The mixture A₄B₄C₂ in a one-dimensional trap, with contact forces

Four bosons A of mass 1, four bosons B of mass 1 and two bosons C of mass 3 move in ℝ, each with p²/2m + ½mx² (ħ = ω = 1). A pair at distance r has V = −0.25δ(r) for AA, V = 0.25δ(r) for AB, V = δ(r) for AC, V = 0.25δ(r) for BB, V = 0.25δ(r) for BC and V = −0.5δ(r) for CC. E is the ground-state energy.

Bounds, including those on the pairs' levels, are rounded outwards (lower ones down, upper ones up). The gap and percentages come from the printed numbers.

The total mass is 4 + 4 + 6 = 14. Post's identity makes H − 1/2 a sum of pair terms ½wp² + ½kr² + V, with k = mm′/14 and w = (m + m′)²/(14mm′). For gδ(r) the lowest level is η√(wk), where 2Γ(¾ − η/2)/Γ(¼ − η/2) = −γ and γ = g/(w³k)^¼.
pair | number | k | w | √(wk) | γ | η | level ≥
AA | 6 | 1/14 | 2/7 | 0.1429 | −1.23744 | −0.6443 | −0.0921
AB | 16 | 1/14 | 2/7 | 0.1429 | 1.2374 | 0.9503 | 0.1357
AC | 8 | 3/14 | 8/21 | 0.2857 | 3.031 | 1.1913 | 0.3403
BB | 6 | 1/14 | 2/7 | 0.1429 | 1.2374 | 0.9503 | 0.1357
BC | 8 | 3/14 | 8/21 | 0.2857 | 0.7578 | 0.8230 | 0.2351
CC | 1 | 9/14 | 2/7 | 0.4286 | −1.42887 | −0.9216 | −0.3950
So E ≥ 0.5 − 6 × 0.0921 + 16 × 0.1357 + 8 × 0.3403 + 6 × 0.1357 + 8 × 0.2351 − 0.3950 = 7.1410.

The internal kinetic energy of A₄, B₄ and C₂ can be reshared, since any normalized mix of pᵢ − P/N, pⱼ − P′/N′ and two species' relative momentum is conjugate to r, with P and P′ their total momenta. A share s from N bosons of total mass M gives like pairs w = 4s/M, and n unlike pairs √w = Σ√(s(N − 1)²/Mn) + √((M + M′)²/14MM′n). A gives 0.483 (was 2/7) to AA, 0.119 (was 2/7) to AB and 0.398 (was 3/7) to AC; B gives 0.342 (was 2/7) to AB, 0.294 (was 2/7) to BB and 0.364 (was 3/7) to BC; C gives 0.2 (was 2/7) to AC, 0.064 (was 2/7) to BC and 0.736 (was 3/7) to CC (0.11 s to optimize).
pair | w, rounded down | √(wk) | γ | η | level ≥
AA | 0.483 × 1 ≥ 0.48300 | 0.1857 | −0.8347 | −0.1582 | −0.0294
AB | [√(0.119 × 9/64) + √(0.342 × 9/64) + √(1/56)]² ≥ 0.23260 | 0.1289 | 1.444 | 0.9932 | 0.1280
AC | [√(0.398 × 9/32) + √(0.2 × 1/48) + √(25/672)]² ≥ 0.35046 | 0.27404 | 3.2268 | 1.20605 | 0.3305
BB | 0.294 × 1 ≥ 0.29400 | 0.1449 | 1.2112 | 0.9444 | 0.1368
BC | [√(0.364 × 9/32) + √(0.064 × 1/48) + √(25/672)]² ≥ 0.30179 | 0.2543 | 0.9024 | 0.8661 | 0.2202
CC | 0.736 × 2/3 ≥ 0.49066 | 0.56163 | −0.95248 | −0.28735 | −0.1614
Now E ≥ 0.5 − 6 × 0.0294 + 16 × 0.1280 + 8 × 0.3305 + 6 × 0.1368 + 8 × 0.2202 − 0.1614 = 7.4366.

From above take exp(−½Σar²), with a = 0.15 for AA, 0.041 for AB, 0.016 for AC, 0.039 for BB, 0.16 for BC and 1.5 for CC. A pair has ⟨r²⟩ = (1/2)R and ⟨δ⟩ = 1/√(πR), where R is its resistance in a network of conductances a. Modes within A have stiffness 4 × 0.15 + 4 × 0.041 + 2 × 0.016 = 0.796, within B have stiffness 4 × 0.041 + 4 × 0.039 + 2 × 0.16 = 0.64 and within C have stiffness 4 × 0.016 + 4 × 0.16 + 2 × 1.5 = 3.704. Energies are rounded up.
pair | R | (1/4)a(1/m + 1/m′) | (1/4)kR | ⟨V⟩ | all such pairs
AA | 2/0.796 ≈ 2.513 | 0.0750 | 0.0449 | −0.0889 | 0.1860
AB | (3/4)/0.796 + (3/4)/0.64 + 1/0.7724 ≈ 3.409 | 0.0205 | 0.0609 | 0.0764 | 2.5248
AC | (3/4)/0.796 + (1/2)/3.704 + 1/0.56172 ≈ 2.857 | 0.0054 | 0.1531 | 0.3338 | 3.9384
BB | 2/0.64 ≈ 3.125 | 0.0195 | 0.0559 | 0.0798 | 0.9312
BC | (3/4)/0.64 + (1/2)/3.704 + 1/1.387 ≈ 2.028 | 0.0534 | 0.1087 | 0.0991 | 2.0896
CC | 2/3.704 ≈ 0.5400 | 0.2500 | 0.0868 | −0.3838 | −0.0470
With the centre of mass, E ≤ 10.1230.

So 7.4366 ≤ E ≤ 10.1230. The gap 2.6864 is 44% of the trial state's Σ|⟨V⟩| = 6.08, and resharing closed 10% of Post's. Gaussians of the unrounded widths overshoot the reshared levels by totals of 0.2007 for AA, 0.4217 for AB, 1.4965 for AC, 0.1345 for BB, 0.1985 for BC and 0.0916 for CC, leaving 0.1429 for the trial state's extra kinetic energy and rounding. Repulsion wins, as E is above the free 5.

Changing only AB gives:
V for AB | A's share to AB | Post | reshared | upper
−0.25δ(r) | 0.339 | 3.496 | 4.072 | 7.321
0.125δ(r) | 0.087 | 6.744 | 7.070 | 9.489
0.5δ(r) | 0.176 | 7.576 | 7.852 | 11.281